Lowest level of a quantum-well structure with 250 meV barriers

In this cross-section the outer rectangles reach to infinity. The inner columns are 4, 5 and 5 nm wide, and the inner rows, from the top, 5 and 6 nm high.

  1    2    3    4    5
  6   [7]   8    9   10
[11] [12] [13] [14]  15
 16   17   18  [19]  20

Brackets mark the well material, with V = 0 and effective mass m = 0.045. Elsewhere V = 250 meV and m = 0.08. Bound the lowest level E of −∇·c∇ + V in the plane, where c = (38.1/m) meV·nm², and its binding energy below the continuum of the quantum wells. Where is the coarse lower bound's slack?

Bounds, including those on the binding energy, are rounded outwards (lower ones down, upper ones up). Gaps and binding energies come from the printed bounds.

In meV and nm, c = 846.7 in the well and 476.3 outside. Motion along any one column or row costs at least that line's one-dimensional lowest level ε.

line | well widths | ε ≥
column 1, 6, 11, 16 | 6 nm | 71.3
column 2, 7, 12, 17 | 11 nm | 33.2
column 3, 8, 13, 18 | 6 nm | 71.3
column 4, 9, 14, 19 | unbounded | 0
column 5, 10, 15, 20 | no well | 250
row 1, 2, 3, 4, 5 | no well | 250
row 6, 7, 8, 9, 10 | 4 nm | 107.4
row 11, 12, 13, 14, 15 | unbounded | 0
row 16, 17, 18, 19, 20 | 5 nm | 86.6

The outermost lines put the continuum's edge between 71.3236 and 71.3237. With ε as the potential along the other axis, and the smaller c throughout, the adiabatic bound is E ≥ 49.4 by columns and 40.1 by rows. Hard walls around a 6 nm strip give E ≤ 846.7×π²/36 ≤ 232.2, too high to show binding.

Hersch's method gives each shared border its own number p, and adds p∫ψ² over that border to the energy on one side and −p∫ψ² on the other, which changes nothing in total. Each rectangle then separates into intervals with these Robin coefficients at their ends (c∂ψ/∂n + pψ = 0), and E is at least the lowest rectangle's level. The table gives each interval's two coefficients and its ground state, with rounded constants and coordinates measured within the rectangle, and adds up the exact levels, each rounded down.

rectangle | x ends: ground state | y ends: ground state | level ≥
1 | (open, −245): exp(0.514x) | (−165, open): exp(−0.346y) | 250 − 126.1 − 57.2 = 66.7
2 | (245, 240): cos(0.433x − 0.87) | (−360, open): exp(−0.756y) | 250 + 89.2 − 272.2 = 67.0
3 | (−240, 95): cosh(0.507(5−x) + 0.42) | (−165, open): exp(−0.346y) | 250 − 122.3 − 57.2 = 70.5
4 | (−95, 65): cosh(0.210(5−x) + 0.77) | (−275, open): exp(−0.577y) | 250 − 21.1 − 158.8 = 70.1
5 | (−65, open): exp(−0.136x) | (−285, open): exp(−0.598y) | 250 − 8.9 − 170.6 = 70.5
6 | (open, −120): exp(0.252x) | (−270, 165): cosh(0.568(5−y) + 0.71) | 250 − 30.3 − 153.6 = 66.1
7 | (120, 170): cos(0.276x − 0.47) | (−110, 360): sin(0.0505(5−y) + 0.12) | 64.4 + 2.1 = 66.5
8 | (−170, −5): cosh(0.375(5−x) − 0.028) | (−235, 165): cosh(0.495(5−y) + 0.87) | 250 − 67.1 − 116.6 = 66.3
9 | (5, 220): sin(0.231(5−x) + 0.46) | (−315, 275): cosh(0.662(5−y) + 1.3) | 250 + 25.3 − 208.5 = 66.8
10 | (−220, open): exp(−0.462x) | (−195, 285): sinh(0.407(5−y) + 0.83) | 250 − 101.7 − 78.9 = 69.4
11 | (open, −50): exp(0.0591x) | (290, 270): cos(0.286y − 0.88) | −3.0 + 69.1 = 66.1
12 | (50, 15): cos(0.135x − 0.41) | (310, 110): cos(0.245y − 0.98) | 15.5 + 50.7 = 66.2
13 | (−15, 55): cos(0.0877x + 0.20) | (225, 235): cos(0.266y − 0.79) | 6.5 + 59.7 = 66.2
14 | (−55, 310): sin(0.155(5−x) + 0.40) | (80, 315): sin(0.233(6−y) + 0.56) | 20.2 + 45.9 = 66.1
15 | (−310, open): exp(−0.651x) | (30, 195): sin(0.224(6−y) + 0.50) | 250 − 201.8 + 23.9 = 72.1
16 | (open, −25): exp(0.0525x) | (open, −290): exp(0.609y) | 250 − 1.4 − 176.6 = 72.0
17 | (25, 55): cos(0.197x − 0.26) | (open, −310): exp(0.651y) | 250 + 18.5 − 201.8 = 66.7
18 | (−55, −180): cosh(0.403x − 0.29) | (open, −225): exp(0.472y) | 250 − 77.4 − 106.3 = 66.3
19 | (180, 290): cos(0.296x − 0.62) | (open, −80): exp(0.0945y) | 74.2 − 7.6 = 66.6
20 | (−290, open): exp(−0.609x) | (open, −30): exp(0.0630y) | 250 − 176.6 − 1.9 = 71.5

Hence E ≥ 66.1, set by rectangles 6, 11 and 14. Subdividing tightens this. Each row below uses the optimal p on its grid for the lower bound, and Rayleigh–Ritz with piecewise biquadratic functions for the upper one. Those end in exponential tails.

parts per inner side | per open side | numbers p | lower | upper | gap/binding | time
1 | 1 | 31 | 66.49 | 80.53 | 575% | 10 ms
2 | 2 | 142 | 68.39 | 70.09 | 70% | 30 ms
4 | 4 | 604 | 68.74 | 68.91 | 7.0% | 70 ms
8 | 8 | 2488 | 68.845 | 68.884 | 1.6% | 0.3 s
16 | 17 | 10676 | 68.8719 | 68.8817 | 0.40% | 1.8 s

It binds by 2.4419 to 2.4518 meV (the table divides by the first), where the adiabatic bound allows 22.0 and the certificate 5.3.

With undivided rectangles, the best p makes all 20 levels equal, and their Lagrange multipliers act as probabilities. On the best trial state the 20 inequalities have a total slack of 68.8817 − 66.49 ≈ 2.4. The shares, uncertified, are:

rectangle | multiplier | trial probability | slack
11 | 31.4% | 37.4% | 4.1%
12 | 16.6% | 16.9% | 7.3%
13 | 18.2% | 16.6% | 7.2%
14 | 8.4% | 7.9% | 4.3%
7 | 6.4% | 4.7% | 7.5%
19 | 7.9% | 4.6% | 7.9%
6 | 2.7% | 3.4% | 29.0%
16 | 2.2% | 2.6% | 0.1%
8 | 1.8% | 1.8% | 10.4%
18 | 1.9% | 1.8% | 19.6%
17 | 0.8% | 1.0% | 0.8%
9 | 0.4% | 0.4% | 0.5%
20 | 0.7% | 0.4% | 0.2%
1 | <0.1% | <0.1% | 0.5%
the other six together | 0.6% | 0.5% | 0.6%